Weighted cluster bounds for the t–J model on a chain with four-rings and five sites per cell at n = 9/10

Spin-½ electrons move on an infinite one-dimensional lattice with sites A, B, C, D and E in each cell, and the operators c are projected so that no site is doubly occupied. Each cell's bonds, with the far end's cell offset in brackets, are of four types:
  α: A–D, D–E
  β: B–C
  γ: C–D
  δ: B–C(1), C–B(1)
Coordination numbers are 1 for A and E, 3 for B and D, and 4 for C.

  H = Σ_bonds [−t T_ij + J(S_i·S_j − (1/4) n_i n_j)],

with T_ij = Σ_σ (c†_iσ c_jσ + h.c.), n_i = n_i↑ + n_i↓ and S_i the spin at i. Here t = 1 and J = 0.3. There are n = 9/10 electrons per site, or 9/2 per cell, and e is the ground-state energy per site. How well do clusters of 2 to 10 sites bound e from below?

Bounds are rounded outwards (lower ones down, upper ones up), and levels are rounded down unless marked “about”. Unless stated otherwise, gaps and percentages come from the printed numbers.

Single bonds. Sharing each site's terms equally among its bonds writes H − μ Σ n_i, with μ = 2.4, as a sum of two-site operators h.
  α, 2 per cell (1 = A, 2 = D): h = −T_12 + 0.3 S_1·S_2 − 0.075 n_1 n_2 − 2.4 n_1 − 0.8 n_2. With N = 0 to 2 electrons the lowest levels are 0, −1.6 − 0.2√41 ≥ −2.8807 and −3.5.
  β, 1 per cell (1 = B, 2 = C): h = −T_12 + 0.3 S_1·S_2 − 0.075 n_1 n_2 − 0.8 n_1 − 0.6 n_2. The levels are 0, −0.7 − 0.1√101 ≥ −1.7050 and −1.7.
  γ, 1 per cell (1 = C, 2 = D): h = −T_12 + 0.3 S_1·S_2 − 0.075 n_1 n_2 − 0.6 n_1 − 0.8 n_2. The levels are 0, −0.7 − 0.1√101 ≥ −1.7050 and −1.7.
  δ, 2 per cell (1 = B, 2 = C): the same h as β.
A cell has ⟨Σ n_i⟩ = 4.5, so e ≥ [2 × (−3.5) − 1.705 − 1.705 + 2 × (−1.705) + 2.4 × 4.5]/5 = −0.6040.

Upper bounds come from trial states. Uncorrelated sites, filled at random, have energy about −0.0729. A Fermi sea with one fixed spin direction on each site in a doubled cell (a net spin of 0.15 per site, densities that differ by up to 0.16 on equivalent sites) gives e ≤ −0.3115. Matrix-product states of bond dimension 16, 40 and 100 give e ≤ −0.3906, −0.4015 and −0.4040. A gap is the distance from a lower bound to −0.4040, relative to the energy −0.0729 + 0.4040 = 0.3311 gained over the uncorrelated sites.

Anderson's clusters. Averaging a ground state over the lattice's symmetries keeps its energy and gives equivalent terms equal means. The equivalent sites are A ~ E. So if a cluster operator h has the same total coefficient, for each type of term, as one cell of H − μ Σ n_i, then 5e − 4.5μ = ⟨h⟩, which is at least the lowest level λ of h over all sectors of particle number and Sᶻ. Each bound has its own best μ, and a cluster's means refer to a mixture of the lowest states of h with the right density. Several clusters (I, II, …) may share h, and then their λ add. In equal sharing, each of them counts once for every symmetric copy that it has per cell. The table gives the lower bound on e when each total is shared equally, and when the shares are optimized. Sites are named by position, so B1 is site B of cell 1.
row | sites | shape | bonds | largest sector | equal weights | optimized | gap | seconds
(a) | B0 C0 D0; A0 D0 E0; B0 C0 B1 | path; path; path | 1β 1γ; 2α; 1β 1δ | 6 | −0.5961 | −0.5319 | 39% | 0.1
(b) | A0 C0 D0; B0 C0 C1 | path; path | 1α 1γ; 1β 1δ | 6 | −0.5854 | −0.5378 | 40% | <0.1
(c) | A0 B0 C0 D0; B0 C0 B1 C1 | path; 4-ring | 1α 1β 1γ; 2β 2δ | 12 | −0.5918 | −0.4910 | 26% | 0.1
(d) | A0 B0 C0 D0; C0 B1 C1 C2 | path; star | 1α 1β 1γ; 1β 2δ | 12 | −0.5873 | −0.5057 | 31% | 0.1
(e) | A0 B0 C0 D0 B1 | tree | 1α 1β 1γ 1δ | 30 | −0.5382 | −0.5301 | 38% | <0.1
(f) | A0 B0 C0 D0 B1 C1 | 4-ring, two dangling sites | 1α 2β 1γ 2δ | 90 | −0.4900 | −0.4832 | 24% | 0.1
(g) | A0 B0 C0 D0 E0 B1 | tree | 2α 1β 1γ 1δ | 90 | −0.5102 | −0.5018 | 30% | <0.1
(h) | A0 B0 C0 D0 E0 B1 C1 | 4-ring, three dangling sites | 2α 2β 1γ 2δ | 210 | −0.4638 | −0.4569 | 16% | 0.2
(i) | B0 A1 B1 C1 D1 E1 B2 | tree | 2α 1β 1γ 2δ | 210 | −0.4723 | −0.4723 | 21% | 0.1
(j) | B0 C0 A1 B1 C1 D1 B2 C2 | two 4-rings, two dangling sites | 1α 3β 1γ 4δ | 560 | −0.4795 | −0.4588 | 17% | 0.6
(k) | B0 C0 A1 B1 C1 D1 E1 B2 | 4-ring, four dangling sites | 2α 2β 1γ 3δ | 560 | −0.4648 | −0.4426 | 12% | 0.7
(l) | B0 C0 A1 B1 C1 D1 E1 B2 C2 | two 4-rings, three dangling sites | 2α 3β 1γ 4δ | 1680 | −0.4528 | −0.4314 | 8.3% | 0.9
(m) | B0 C0 A1 B1 C1 D1 B2 C2 B3 C3 | three 4-rings, two dangling sites | 1α 4β 1γ 6δ | 4200 | −0.4810 | −0.4534 | 15% | 20
(n) | B0 C0 A1 B1 C1 D1 E1 B2 C2 C3 | two 4-rings, four dangling sites | 2α 3β 1γ 5δ | 4200 | −0.4608 | −0.4277 | 7.2% | 8
With equal weights (c), (d), (j), (k), (m) and (n) each lose to some smaller cluster. Optimized, (k) with 8 sites beats every equal-weight row. At equal size, optimized (k) beats (j) and (n) beats (m) despite having fewer bonds.

Number the sites as listed, from 1. Row (a) has bonds β 12, γ 23 in I, α 12 23 in II and β 12, δ 23 in III. Its optimized weights, at μ = 2.41, round to
  h on I = −0.33 T_12 − T_23 + 0.18 S_1·S_2 + 0.3 S_2·S_3 − 0.01 n_1 n_2 − 0.075 n_2 n_3 − 0.3 n_1 − 0.43 n_2 − 2.08 n_3.
  h on II = −2(T_12 + T_23)/2 + 0.6(S_1·S_2 + S_2·S_3)/2 − 0.15(n_1 n_2 + n_2 n_3)/2 − 4.82(n_1 + n_3)/2 − 0.33 n_2.
  h on III = −0.67 T_12 − 2 T_23 + 0.12 S_1·S_2 + 0.6 S_2·S_3 − 0.065 n_1 n_2 − 0.15 n_2 n_3 − 0.61 n_1 − 1.5 n_3 − 1.98 n_2.
With 0, 1, 2, … electrons the lowest levels are about 0.00, −2.56, −3.145, −3.146 on I; 0.00, −3.13, −5.601, −5.600 on II; 0.00, −3.83, −4.758, −4.760 on III. The proved minima give e ≥ [−3.1458 − 5.6010 − 4.7600 + 2.41 × 4.5]/5 ≥ −0.5324. A separate certificate, not shown, has less rounded coefficients, and its own minima over all particle numbers give −0.5319.

Row (c) has bonds α 14, β 23, γ 34 in I and β 12 34, δ 14 23 in II. Its optimized weights, at μ = 2.07, round to
  h on I = −2 T_14 − T_34 + 0.6 S_1·S_4 + 0.3 S_3·S_4 − 0.15 n_1 n_4 + 0.01 n_2 n_3 − 0.075 n_3 n_4 − 4.14 n_1 − 0.01 n_2 − 0.42 n_3 − 2.07 n_4.
  h on II = −(T_12 + T_34)/2 − 2(T_14 + T_23)/2 + 0.3(S_1·S_2 + S_3·S_4)/2 + 0.6(S_1·S_4 + S_2·S_3)/2 − 0.085(n_1 n_2 + n_3 n_4)/2 − 0.15(n_1 n_4 + n_2 n_3)/2 − 2.06(n_1 + n_3)/2 − 1.65(n_2 + n_4)/2.
The levels are about 0.00, −5.41, −7.337, −7.345, −7.340 on I; 0.00, −2.43, −4.19, −4.428, −4.430 on II. The proved minima give e ≥ [−7.3446 − 4.4299 + 2.07 × 4.5]/5 = −0.4919. A separate certificate with less rounded coefficients gives −0.4910.

Row (f) has bonds α 14, β 23 56, γ 34, δ 26 35. Its optimized weights, at μ = 2.03, round to
  h = −2 T_14 − 0.55 T_23 − 0.45 T_56 − T_34 − 0.88 T_26 − 1.12 T_35 + 0.6 S_1·S_4 + 0.13 S_2·S_3 + 0.17 S_5·S_6 + 0.3 S_3·S_4 − 0.03 S_2·S_6 + 0.63 S_3·S_5 − 0.15 n_1 n_4 − 0.105 n_2 n_3 + 0.03 n_5 n_6 − 0.075 n_3 n_4 − 0.1 n_2 n_6 − 0.05 n_3 n_5 − 4.06 n_1 − 1.06 n_2 − 0.97 n_5 − 1.04 n_3 − 0.99 n_6 − 2.03 n_4.
The levels are about 0.00, −5.36, −8.09, −10.02, −11.34, −11.554, −11.555. The proved minimum gives e ≥ [−11.5547 + 2.03 × 4.5]/5 ≥ −0.4840. A separate certificate with less rounded coefficients gives −0.4832.

Row (l) has bonds α 36 67, β 12 45 89, γ 56, δ 15 24 49 58. In its certificate, at μ = 1.73, h is the sum over rows of the coefficient times the average of the operators.
operators | equal share | mean at equal shares (uncertified) | optimized coefficient, rounded
T_ij on β bonds, total −1:
  T_12, T_89 | 2/3 | 0.10 | −0.45
  T_45 | 1/3 | 0.31 | −0.55
T_ij on δ bonds, total −2:
  T_15, T_58 | 1/2 | 0.47 | −1.19
  T_24, T_49 | 1/2 | 0.13 | −0.81
S_i·S_j on β bonds, total 0.3:
  S_1·S_2, S_8·S_9 | 2/3 | −0.39 | 0.13
  S_4·S_5 | 1/3 | −0.0008 | 0.17
n_i n_j on β bonds, total −0.075:
  n_1 n_2, n_8 n_9 | 2/3 | 0.82 | 0.03
  n_4 n_5 | 1/3 | 0.45 | −0.105
S_i·S_j on δ bonds, total 0.6:
  S_1·S_5, S_5·S_8 | 1/2 | −0.03 | 0.55
  S_2·S_4, S_4·S_9 | 1/2 | −0.37 | 0.05
n_i n_j on δ bonds, total −0.15:
  n_1 n_5, n_5 n_8 | 1/2 | 0.41 | −0.28
  n_2 n_4, n_4 n_9 | 1/2 | 0.84 | 0.13
n_i on B, total −1.73:
  n_1, n_8 | 2/3 | 0.87 | −0.72
  n_4 | 1/3 | 0.89 | −1.01
n_i on C, total −1.73:
  n_2, n_9 | 2/3 | 0.95 | −0.79
  n_5 | 1/3 | 0.54 | −0.94
The terms that leave no choice add −2(T_36 + T_67)/2 − T_56 + 0.6(S_3·S_6 + S_6·S_7)/2 − 0.15(n_3 n_6 + n_6 n_7)/2 + 0.3 S_5·S_6 − 0.075 n_5 n_6 − 3.46(n_3 + n_7)/2 − 1.73 n_6.
The levels are about 0.00, −3.40, −5.57, −7.23, −8.53, −9.18, −9.66, −9.942, −9.943, −9.82. The proved minimum gives e ≥ [−9.9430 + 1.73 × 4.5]/5 = −0.4316. A separate certificate with less rounded coefficients gives −0.4314. Equal weights let ⟨n_2 n_4⟩ exceed ⟨n_1 n_5⟩ by 0.43, and the optimum brings both to about 0.60.

Reweighting (l) gains 0.0214, or 44% of its gap at equal weights. By the unrounded bounds of separate runs, reweighting only n_i gives 72% of that gain, only n_i n_j gives 67%, only S_i·S_j gives 46% and only T_ij gives 30%. Reweighting all but n_i gives 98%, all but n_i n_j gives over 99%, all but S_i·S_j gives 90% and all but T_ij gives 85%.

The gap 0.0274 of (l) splits among the terms of H by the difference of their uncertified means:
term | coefficient per site | mean in the bound | in the best trial state | part of the gap
T_ij on α bonds | −0.4 | 0.0547 | 0.0588 | −0.002
T_ij on β bonds | −0.2 | 0.2759 | 0.2881 | −0.002
T_ij on δ bonds | −0.4 | 0.3712 | 0.3097 | 0.025
S_i·S_j on α bonds | 0.12 | −0.4386 | −0.4325 | 0.001
S_i·S_j on β bonds | 0.06 | −0.0591 | −0.0389 | 0.001
S_i·S_j on δ bonds | 0.12 | −0.2324 | −0.1878 | 0.005
n_i n_j on δ bonds | −0.03 | 0.5972 | 0.6131 | −0.0005
Five smaller terms, not listed, make up −0.0001.

Result: −0.4277 ≤ e ≤ −0.4040, a gap of 7.2%. The lower bound comes from row (n), by a separate certificate that is not shown. The best mean-field energy found, −0.3115, is too high by 0.0925 to 0.1162.